The minimal polynomial of five Pauli strings on two qubits

Each site has a spin ½ with Pauli matrices X, Y, Z, and a string is a product of these. Without writing a matrix, find the lowest eigenvalue E₀ of
  (a) H = 2X₁X₂ + 2Z₁X₂ − 2X₁Z₂ − 2Z₁Z₂ − Y₁Y₂
  (b) H = X₁X₂ − 4Z₁X₂ − X₁Z₂ + 3Z₁Z₂ + 2Y₁Y₂
  (c) H = 2X₁X₂ + 3Z₁X₂ − 2X₁Z₂ − 3Z₁Z₂ − 2Y₁Y₂
  (d) H = X₁X₂ + Z₁X₂ − X₁Z₂ + Z₁Z₂ + Y₁Y₂

(a) In H², only commuting pairs leave cross terms:
  2(2X₁X₂)(−2Z₁Z₂) = 8Y₁Y₂
  2(2X₁X₂)(−Y₁Y₂) = 4Z₁Z₂
  2(2Z₁X₂)(−2X₁Z₂) = −8Y₁Y₂
  2(2Z₁X₂)(−Y₁Y₂) = −4X₁Z₂
  2(−2X₁Z₂)(−Y₁Y₂) = 4Z₁X₂
  2(−2Z₁Z₂)(−Y₁Y₂) = −4X₁X₂
Multiplying on,
  H² = 17 + 4Z₁Z₂ − 4X₁Z₂ + 4Z₁X₂ − 4X₁X₂
  H³ = 38X₁X₂ + 38Z₁X₂ − 38X₁Z₂ − 38Z₁Z₂ − 49Y₁Y₂
  H⁴ = 353 + 136Z₁Z₂ − 136X₁Z₂ + 136Z₁X₂ − 136X₁X₂

Try H⁴ = a + bH + cH² + dH³. Four of the coefficients require
  constant: a + 17c = 353
  Y₁Y₂: −b − 49d = 0
  X₁X₂: 2b − 4c + 38d = −136
  Z₁X₂: 2b + 4c + 38d = 136
The only solution is a = −225, b = 0, c = 34, d = 0, and it fits every string. No lower degree works, so the eigenvalues are exactly the roots of x⁴ − 34x² + 225 = (x − 5)(x − 3)(x + 3)(x + 5). The lowest root is −5.

Dividing out that root leaves q(x) = x³ − 5x² − 9x + 45, with q(E₀) = −160, and the projector on the lowest level is
  q(H)/q(E₀) = (1/4)[1 − X₁X₂ + Z₁Z₂ + Y₁Y₂].
Its trace is 4·(1/4) = 1, the number of ground states, and each coefficient in the bracket is that string's mean over them. As a check, ⟨H⟩ = 2·(−1) − 2 − 1 = −5.

(b) The cross terms are
  2(X₁X₂)(3Z₁Z₂) = −6Y₁Y₂
  2(X₁X₂)(2Y₁Y₂) = −4Z₁Z₂
  2(−4Z₁X₂)(−X₁Z₂) = 8Y₁Y₂
  2(−4Z₁X₂)(2Y₁Y₂) = −16X₁Z₂
  2(−X₁Z₂)(2Y₁Y₂) = −4Z₁X₂
  2(3Z₁Z₂)(2Y₁Y₂) = −12X₁X₂
Multiplying on,
  H² = 31 + 2Y₁Y₂ − 4Z₁Z₂ − 16X₁Z₂ − 4Z₁X₂ − 12X₁X₂
  H³ = 12 + 33X₁X₂ − 158Z₁X₂ − 47X₁Z₂ + 115Z₁Z₂ + 170Y₁Y₂
  H⁴ = 1397 + 156Y₁Y₂ − 200Z₁Z₂ − 1008X₁Z₂ − 312Z₁X₂ − 728X₁X₂

Try H⁴ = a + bH + cH² + dH³. Four of the coefficients require
  constant: a + 31c + 12d = 1397
  X₁X₂: b − 12c + 33d = −728
  Z₁X₂: −4b − 4c − 158d = −312
  Y₁Y₂: 2b + 2c + 170d = 156
The only solution is a = −525, b = 16, c = 62, d = 0, which fits every string and gives x⁴ − 62x² − 16x + 525 = (x − 3)(x + 7)(x² − 4x − 25). The factor x² − 4x − 25 first vanishes at 2 − √29 ≈ −3.39. The lowest root is −7.

Now q(x) = x³ − 7x² − 13x + 75, with q(E₀) = −520, and
  q(H)/q(E₀) = (1/4)[1 − (4/5)X₁X₂ + (3/5)Z₁X₂ − (3/5)X₁Z₂ − (4/5)Z₁Z₂ − Y₁Y₂].
Its trace is 4·(1/4) = 1. As a check, ⟨H⟩ = −4/5 − 4·(3/5) + 3/5 + 3·(−4/5) + 2·(−1) = −7.

(c) The cross terms are
  2(2X₁X₂)(−3Z₁Z₂) = 12Y₁Y₂
  2(2X₁X₂)(−2Y₁Y₂) = 8Z₁Z₂
  2(3Z₁X₂)(−2X₁Z₂) = −12Y₁Y₂
  2(3Z₁X₂)(−2Y₁Y₂) = −12X₁Z₂
  2(−2X₁Z₂)(−2Y₁Y₂) = 8Z₁X₂
  2(−3Z₁Z₂)(−2Y₁Y₂) = −12X₁X₂
Multiplying on,
  H² = 30 + 8Z₁Z₂ − 12X₁Z₂ + 8Z₁X₂ − 12X₁X₂
  H³ = 76X₁X₂ + 114Z₁X₂ − 76X₁Z₂ − 114Z₁Z₂ − 164Y₁Y₂
  H⁴ = 1316 + 480Z₁Z₂ − 720X₁Z₂ + 480Z₁X₂ − 720X₁X₂

Try H⁴ = a + bH + cH² + dH³. Four of the coefficients require
  constant: a + 30c = 1316
  Y₁Y₂: −2b − 164d = 0
  X₁X₂: 2b − 12c + 76d = −720
  Z₁X₂: 3b + 8c + 114d = 480
The only solution is a = −484, b = 0, c = 60, d = 0, which fits every string and gives x⁴ − 60x² + 484 = (x² − 4x − 22)(x² + 4x − 22). The factor x² + 4x − 22 first vanishes at −2 − √26 ≈ −7.10 and x² − 4x − 22 first vanishes at 2 − √26 ≈ −3.10. The lowest root is −2 − √26 ≈ −7.0990.

Now q(x) = x³ + (−2 − √26)x² + (−30 + 4√26)x − 44 + 22√26, with q(E₀) = −416 − 32√26, and
  q(H)/q(E₀) = (1/4)[1 − (5√26/26)X₁X₂ − (√26/26)Z₁X₂ − (√26/26)X₁Z₂ + (5√26/26)Z₁Z₂ + Y₁Y₂].
Its trace is 4·(1/4) = 1. As a check, ⟨H⟩ = 2·(−5√26/26) + 3·(−√26/26) − 2·(−√26/26) − 3·(5√26/26) − 2 = −2 − √26.

(d) The cross terms are
  2(X₁X₂)(Z₁Z₂) = −2Y₁Y₂
  2(X₁X₂)(Y₁Y₂) = −2Z₁Z₂
  2(Z₁X₂)(−X₁Z₂) = −2Y₁Y₂
  2(Z₁X₂)(Y₁Y₂) = 2X₁Z₂
  2(−X₁Z₂)(Y₁Y₂) = −2Z₁X₂
  2(Z₁Z₂)(Y₁Y₂) = −2X₁X₂
Multiplying on,
  H² = 5 − 4Y₁Y₂ − 2Z₁Z₂ + 2X₁Z₂ − 2Z₁X₂ − 2X₁X₂
  H³ = −12 + 11X₁X₂ + 11Z₁X₂ − 11X₁Z₂ + 11Z₁Z₂ + 13Y₁Y₂

Try H³ = a + bH + cH². Three of the coefficients require
  constant: a + 5c = −12
  X₁X₂: b − 2c = 11
  Y₁Y₂: b − 4c = 13
The only solution is a = −7, b = 9, c = −1, which fits every string and gives x³ + x² − 9x + 7 = (x − 1)(x² + 2x − 7). The lowest root is −1 − 2√2 ≈ −3.8284.

Now q(x) = x² − 2√2 x − 1 + 2√2, with q(E₀) = 16 + 8√2, and
  q(H)/q(E₀) = (1/4)[1 − (√2/2)X₁X₂ − (√2/2)Z₁X₂ + (√2/2)X₁Z₂ − (√2/2)Z₁Z₂ − Y₁Y₂].
Its trace is 4·(1/4) = 1. As a check, ⟨H⟩ = −√2/2 − √2/2 − √2/2 − √2/2 − 1 = −1 − 2√2.